Three-index conditions on a few orbitals: the azidyl radical (N₃) with N–N at 2.3 Å, (11e, 10o)

The model geometry is linear, with these bond lengths in Å: N1–N2, N2–N3 1.17. From there N1–N2 and N2–N3 are set to 2.3 Å, the pieces moving rigidly. H is the Coulomb Hamiltonian of 11 electrons in the 10 natural orbitals of a ²Au CASSCF/cc-pVDZ solution, with 5 inner orbitals (3 ag, 2 b₁u) kept full. This finite model is defined by its integrals in double precision, and its lower bounds say nothing about the continuum.

Orbitals (D2h labels; main atomic weights):
1 (ag): mainly s (σ); N2 2s 77%, N1/N3 2s 22%
2 (b₁u): σ(N–N); N1/N3 2p 51%, N2 2p 49%
3 (b₂u), 4 (b₃u): π(N–N); N2 2p 50%, N1/N3 2p 50%
5 (b₂g), 6 (b₃g): nonbonding π; N1/N3 2p 100%
7 (ag): nonbonding σ; N1/N3 2p 99%
8 (b₂u), 9 (b₃u): π*(N–N); N1/N3 2p 50%, N2 2p 50%
10 (b₁u): σ*(N–N); N2 2p 50%, N1/N3 2p 49%

The determinant Φ with occupations |2220021200⟩ and unpaired spins up lies at −162.5790 hartree. E is H's lowest doublet eigenvalue, in millihartree (mEh) from there, and −E will be called the correlation energy. On which orbitals must T1 and T2′ be imposed to mend the DQG lower bound?

Energy bounds are rounded outwards (lower ones down, upper ones up). The gaps and percentages that follow come from the printed numbers.

⟨H⟩ is linear in the one- and two-electron density matrices (the moments), so its minimum under conditions that every state obeys is a lower bound, here certified in interval arithmetic. The minimizing moments are called the optimum. With annihilators a, occupations n = a†a and their total N, ⟨B†B⟩ ≥ 0 for any linear combination B of monomials aa (D), a†a† (Q) or a†a (G). For aaa (T1) or a†aa (T2), the three-electron terms cancel in ⟨B†B + BB†⟩ ≥ 0. T2′ is ⟨B†B + CC†⟩ ≥ 0, where C is of type a†aa and B adds single annihilators to it. With S_z = S = 1/2, the sum rules are ⟨X(N↑ − 6)⟩ = ⟨X(N↓ − 5)⟩ = ⟨XS₊⟩ = 0 for X = 1 or a†a.

Full CI (3,432 ²Au functions) gives a state Ψ with the leading weights |2221211000⟩ 0.028, |2212121000⟩ 0.028, |2222101100⟩ 0.027, |2222011010⟩ 0.027, |2212101200⟩ 0.022, |2221011020⟩ 0.022 and occupations 1.998, 1.411, 1.112, 1.112, 1.001, 1.001, 1.000, 0.886, 0.886, 0.591. By symmetry Φ has no weight in it, so the correlation energy here includes a change of configuration. Another doublet lies only about 7.5 mEh higher, so an optimum may resemble a mixture of states more than Ψ. Ψ proves E ≤ −578.08 and is numerically exact, so a lower bound's gap to that is its own slack. DQG gives E ≥ −599.7 in 0.9 s, a gap of 21.62 mEh, or 3.7% of the correlation energy.

Restricted to k orbitals, T1 and T2′ are matrices with one row for each operator, or C(2k,3) + 2k C(2k,2) + 2k rows. The DQG optimum, with (uncertified) occupations 1.991, 1.519, 1.204, 1.204, 1.003, 1.003, 0.991, 0.799, 0.799, 0.486, violates them by over 10⁻⁵ on 18 of the 45 pairs, 86 of the 120 triples and 198 of the 210 quadruples of orbitals. An eigenvalue is the least value of a condition's mean square over B with coefficients of norm 1. Each line below adds the conditions on one of the most violated sets to DQG, or on all sets of a size at once, as separate matrices.
orbitals | rows | lowest eigenvalue | E ≥ | DQG gap closed
{5,7} | 32 | −0.035 | −599.7 | 0%
{6,7} | 32 | −0.035 | −599.7 | 0%
{3,7,8} | 116 | −0.052 | −599.7 | 0%
{4,7,9} | 116 | −0.052 | −599.7 | 0%
{2,7,10} | 116 | −0.049 | −598.9 | 3.7%
{3,4,8,9} | 288 | −0.10 | −599.7 | 0%
{3,6,7,8} | 288 | −0.064 | −599.7 | 0%
{4,5,7,9} | 288 | −0.064 | −599.7 | 0%
{3,4,5,6} | 288 | −0.061 | −599.7 | 0%
all pairs | 1440 | – | −599.7 | 0%

Now grow the best of those quadruples, 3, 4 [π(N–N)] and 8, 9 [π*(N–N)], by adding each time the orbital that exposes the lowest eigenvalue. The DQG optimum violates T1 on the set. Take B₁ = a₄↓a₄↑a₃↓, B₂ = a₉↓a₈↑a₄↓ and B₃ = a₉↑a₄↓a₃↓ (braces are anticommutators).
rounded mean of | Ψ | DQG
{B₁†, B₁} = n₃↓n₄↑n₄↓ + (1−n₃↓)(1−n₄↑)(1−n₄↓) = 1 − n₃↓ − n₄↑ − n₄↓ + n₃↓n₄↑ + n₃↓n₄↓ + n₄↑n₄↓ | 0.303 | 0.443
{B₂†, B₂} = n₄↓n₈↑n₉↓ + (1−n₄↓)(1−n₈↑)(1−n₉↓) | 0.193 | 0.085
{B₃†, B₃} = n₃↓n₄↓n₉↑ + (1−n₃↓)(1−n₄↓)(1−n₉↑) | 0.129 | 0.072
{B₁†, B₂} = [n₄↓ + (1−n₄↓)]a†₃↓a†₄↑a₉↓a₈↑ = a†₃↓a†₄↑a₉↓a₈↑ | −0.128 | −0.122
{B₁†, B₃} = −[n₃↓n₄↓ − (1−n₃↓)(1−n₄↓)]a†₄↑a₉↑ = (1 − n₃↓ − n₄↓)a†₄↑a₉↑ | 0.081 | 0.100
{B₂†, B₃} = −[n₄↓ + (1−n₄↓)]a†₈↑a†₉↓a₉↑a₃↓ = −a†₈↑a†₉↓a₉↑a₃↓ | 0.030 | 0.043
For B = B₁ + 2B₂ − 2B₃, the last column gives ⟨B†B + BB†⟩ = 0.443 + 4×0.085 + 4×0.072 − 4×0.122 − 4×0.100 − 8×0.043 = −0.161, against 0.515 in Ψ.
The DQG optimum violates T2′ on the set. Take B₁ = a†₃↑a₉↓a₉↑, B₂ = a†₃↑a₄↓a₄↑ and B₃ = a†₃↑a₉↑a₄↓.
rounded mean of | Ψ | DQG
{B₁†, B₁} = (1−n₃↑)n₉↑n₉↓ + n₃↑(1−n₉↑)(1−n₉↓) = n₃↑ − n₃↑n₉↑ − n₃↑n₉↓ + n₉↑n₉↓ | 0.300 | 0.435
{B₂†, B₂} = (1−n₃↑)n₄↑n₄↓ + n₃↑(1−n₄↑)(1−n₄↓) | 0.289 | 0.196
{B₃†, B₃} = (1−n₃↑)n₄↓n₉↑ + n₃↑(1−n₄↓)(1−n₉↑) | 0.129 | 0.103
{B₁†, B₂} = [(1−n₃↑) + n₃↑]a†₉↑a†₉↓a₄↓a₄↑ = a†₉↑a†₉↓a₄↓a₄↑ | −0.193 | −0.203
{B₁†, B₃} = −[(1−n₃↑)n₉↑ − n₃↑(1−n₉↑)]a†₉↓a₄↓ = (n₃↑ − n₉↑)a†₉↓a₄↓ | 0.046 | 0.024
{B₂†, B₃} = −[(1−n₃↑)n₄↓ − n₃↑(1−n₄↓)]a†₄↑a₉↑ = (n₃↑ − n₄↓)a†₄↑a₉↑ | 0.064 | 0.102
For B = B₁ + 2B₂ − 2B₃, the last column gives ⟨B†B + BB†⟩ = 0.435 + 4×0.196 + 4×0.103 − 4×0.203 − 4×0.024 − 8×0.102 = −0.093, against 0.504 in Ψ. With 288 rows on {3,4,8,9} (1.1 s), E ≥ −599.7: 0% of the DQG gap is closed.

Adding orbital 1, 2, 5, 6, 7 or 10 would expose an eigenvalue of −0.0016, −0.046, −0.076, −0.076, −0.058 or −0.046, so 5 [nonbonding π] is next. The previous optimum violates T1 on the enlarged set. Take B₁ = a₉↓a₉↑a₅↓ and B₂ = a₉↓a₅↑a₄↓.
rounded mean of | Ψ | optimum
{B₁†, B₁} = n₅↓n₉↑n₉↓ + (1−n₅↓)(1−n₉↑)(1−n₉↓) = 1 − n₅↓ − n₉↑ − n₉↓ + n₅↓n₉↑ + n₅↓n₉↓ + n₉↑n₉↓ | 0.226 | 0.248
{B₂†, B₂} = n₄↓n₅↑n₉↓ + (1−n₄↓)(1−n₅↑)(1−n₉↓) | 0.101 | 0.030
{B₁†, B₂} = [n₉↓ + (1−n₉↓)]a†₅↓a†₉↑a₅↑a₄↓ = a†₅↓a†₉↑a₅↑a₄↓ | 0.135 | 0.119
In the last column the cross term's size exceeds the Cauchy–Schwarz limit √(0.248×0.030) = 0.086. For B = B₁ − 2B₂, ⟨B†B + BB†⟩ = 0.248 + 4×0.030 − 4×0.119 = −0.108, against 0.090 in Ψ.
The previous optimum violates T2′ on the enlarged set. Take B₁ = a†₃↑a₉↑a₅↓, B₂ = a†₈↑a₉↑a₅↓, B₃ = a†₃↑a₅↓a₄↑ and B₄ = a†₈↑a₅↓a₄↑.
rounded mean of | Ψ | optimum
{B₁†, B₁} = (1−n₃↑)n₅↓n₉↑ + n₃↑(1−n₅↓)(1−n₉↑) = n₃↑ − n₃↑n₅↓ − n₃↑n₉↑ + n₅↓n₉↑ | 0.224 | 0.205
{B₂†, B₂} = n₅↓(1−n₈↑)n₉↑ + (1−n₅↓)n₈↑(1−n₉↑) | 0.202 | 0.174
{B₃†, B₃} = (1−n₃↑)n₄↑n₅↓ + n₃↑(1−n₄↑)(1−n₅↓) | 0.190 | 0.145
{B₄†, B₄} = n₄↑n₅↓(1−n₈↑) + (1−n₄↑)(1−n₅↓)n₈↑ | 0.181 | 0.138
{B₁†, B₂} = −[n₅↓n₉↑ − (1−n₅↓)(1−n₉↑)]a†₈↑a₃↑ = (1 − n₅↓ − n₉↑)a†₈↑a₃↑ | 0.072 | 0.028
{B₁†, B₃} = −[(1−n₃↑)n₅↓ − n₃↑(1−n₅↓)]a†₉↑a₄↑ = (n₃↑ − n₅↓)a†₉↑a₄↑ | −0.104 | −0.124
{B₁†, B₄} = [n₅↓ + (1−n₅↓)]a†₈↑a†₉↑a₄↑a₃↑ = a†₈↑a†₉↑a₄↑a₃↑ | −0.063 | −0.049
{B₂†, B₃} = −[n₅↓ + (1−n₅↓)]a†₃↑a†₉↑a₈↑a₄↑ = −a†₃↑a†₉↑a₈↑a₄↑ | −0.064 | −0.097
{B₂†, B₄} = −[n₅↓(1−n₈↑) − (1−n₅↓)n₈↑]a†₉↑a₄↑ = −(n₅↓ − n₈↑)a†₉↑a₄↑ | −0.089 | −0.094
{B₃†, B₄} = −[n₄↑n₅↓ − (1−n₄↑)(1−n₅↓)]a†₈↑a₃↑ = (1 − n₄↑ − n₅↓)a†₈↑a₃↑ | 0.057 | −0.002
For B = 2B₁ + 2B₂ + 3B₃ + 2B₄, the last column gives ⟨B†B + BB†⟩ = 4×0.205 + 4×0.174 + 9×0.145 + 4×0.138 + 8×0.028 − 12×0.124 − 8×0.049 − 12×0.097 − 8×0.094 − 12×0.002 = −0.223, against 2.166 in Ψ. With 580 rows on {3,4,5,8,9} (1.4 s), E ≥ −599.6: 0.5% of the DQG gap is closed.

Adding orbital 1, 2, 6, 7 or 10 would expose an eigenvalue of −0.0017, −0.053, −0.16, −0.057 or −0.052, so 6 [nonbonding π] is next. The previous optimum violates T1 on the enlarged set. Take B₁ = a₈↓a₈↑a₆↑ and B₂ = a₈↑a₆↓a₃↑.
rounded mean of | Ψ | optimum
{B₁†, B₁} = n₆↑n₈↑n₈↓ + (1−n₆↑)(1−n₈↑)(1−n₈↓) = 1 − n₆↑ − n₈↑ − n₈↓ + n₆↑n₈↑ + n₆↑n₈↓ + n₈↑n₈↓ | 0.171 | 0.159
{B₂†, B₂} = n₃↑n₆↓n₈↑ + (1−n₃↑)(1−n₆↓)(1−n₈↑) | 0.101 | 0.047
{B₁†, B₂} = −[n₈↑ + (1−n₈↑)]a†₆↑a†₈↓a₆↓a₃↑ = −a†₆↑a†₈↓a₆↓a₃↑ | 0.123 | 0.116
In the last column the cross term's size exceeds the Cauchy–Schwarz limit √(0.159×0.047) = 0.086. For B = B₁ − 2B₂, ⟨B†B + BB†⟩ = 0.159 + 4×0.047 − 4×0.116 = −0.117, against 0.083 in Ψ.
The previous optimum violates T2′ on the enlarged set. Take B₁ = a†₆↓a₉↓a₅↓, B₂ = a†₃↑a₉↓a₄↑, B₃ = a†₆↑a₅↓a₄↑ and B₄ = a†₈↑a₉↓a₄↑.
rounded mean of | Ψ | optimum
{B₁†, B₁} = n₅↓(1−n₆↓)n₉↓ + (1−n₅↓)n₆↓(1−n₉↓) = n₆↓ − n₅↓n₆↓ + n₅↓n₉↓ − n₆↓n₉↓ | 0.203 | 0.255
{B₂†, B₂} = (1−n₃↑)n₄↑n₉↓ + n₃↑(1−n₄↑)(1−n₉↓) | 0.137 | 0.162
{B₃†, B₃} = n₄↑n₅↓(1−n₆↑) + (1−n₄↑)(1−n₅↓)n₆↑ | 0.243 | 0.162
{B₄†, B₄} = n₄↑(1−n₈↑)n₉↓ + (1−n₄↑)n₈↑(1−n₉↓) | 0.135 | 0.145
{B₁†, B₂} = [n₉↓ + (1−n₉↓)]a†₃↑a†₅↓a₆↓a₄↑ = a†₃↑a†₅↓a₆↓a₄↑ | 0.072 | 0.138
{B₁†, B₃} = −[n₅↓ + (1−n₅↓)]a†₆↑a†₉↓a₆↓a₄↑ = −a†₆↑a†₉↓a₆↓a₄↑ | −0.096 | −0.090
{B₁†, B₄} = −[n₉↓ + (1−n₉↓)]a†₅↓a†₈↑a₆↓a₄↑ = −a†₅↓a†₈↑a₆↓a₄↑ | 0.064 | 0.132
{B₂†, B₃} = −[n₄↑ + (1−n₄↑)]a†₆↑a†₉↓a₅↓a₃↑ = −a†₆↑a†₉↓a₅↓a₃↑ | 0.027 | 0.006
{B₂†, B₄} = −[n₄↑n₉↓ − (1−n₄↑)(1−n₉↓)]a†₈↑a₃↑ = (1 − n₄↑ − n₉↓)a†₈↑a₃↑ | 0.001 | −0.002
{B₃†, B₄} = [n₄↑ + (1−n₄↑)]a†₅↓a†₈↑a₉↓a₆↑ = a†₅↓a†₈↑a₉↓a₆↑ | 0.032 | 0.033
For B = B₁ − B₂ + B₃ − B₄, the last column gives ⟨B†B + BB†⟩ = 0.255 + 0.162 + 0.162 + 0.145 − 2×0.138 − 2×0.090 − 2×0.132 − 2×0.006 − 2×0.002 − 2×0.033 = −0.078, against 0.138 in Ψ. With 1,024 rows on {3,4,5,6,8,9} (2.0 s), E ≥ −599.4: 1.4% of the DQG gap is closed.

Adding orbital 1, 2, 7 or 10 would expose an eigenvalue of −0.0014, −0.058, −0.035 or −0.053, so 2 [σ(N–N)] is next. With 1,652 rows on {2,3,4,5,6,8,9} (3.0 s), E ≥ −598.4: 6.0% of the DQG gap is closed.

Adding orbital 1, 7 or 10 would expose an eigenvalue of −0.0025, −0.10 or −0.097, so 7 [nonbonding σ] is next. With 2,496 rows on {2,3,4,5,6,7,8,9} (4.2 s), E ≥ −593.19: 30% of the DQG gap is closed.

Adding orbital 1 or 10 would expose an eigenvalue of −0.0088 or −0.10, so 10 [σ*(N–N)] is next. With 3,588 rows on {2,3,4,5,6,7,8,9,10} (9.6 s), E ≥ −584.22: 72% of the DQG gap is closed.

Orbital 1 [mainly s (σ)] comes last. With 4,960 rows on {1,2,3,4,5,6,7,8,9,10} (17 s), E ≥ −580.52: 89% of the DQG gap is closed, and 2.44 mEh (0.42% of the correlation energy) is left.

So 9 of the 10 orbitals, with 72% of the rows, bring 81% of what all 10 gain.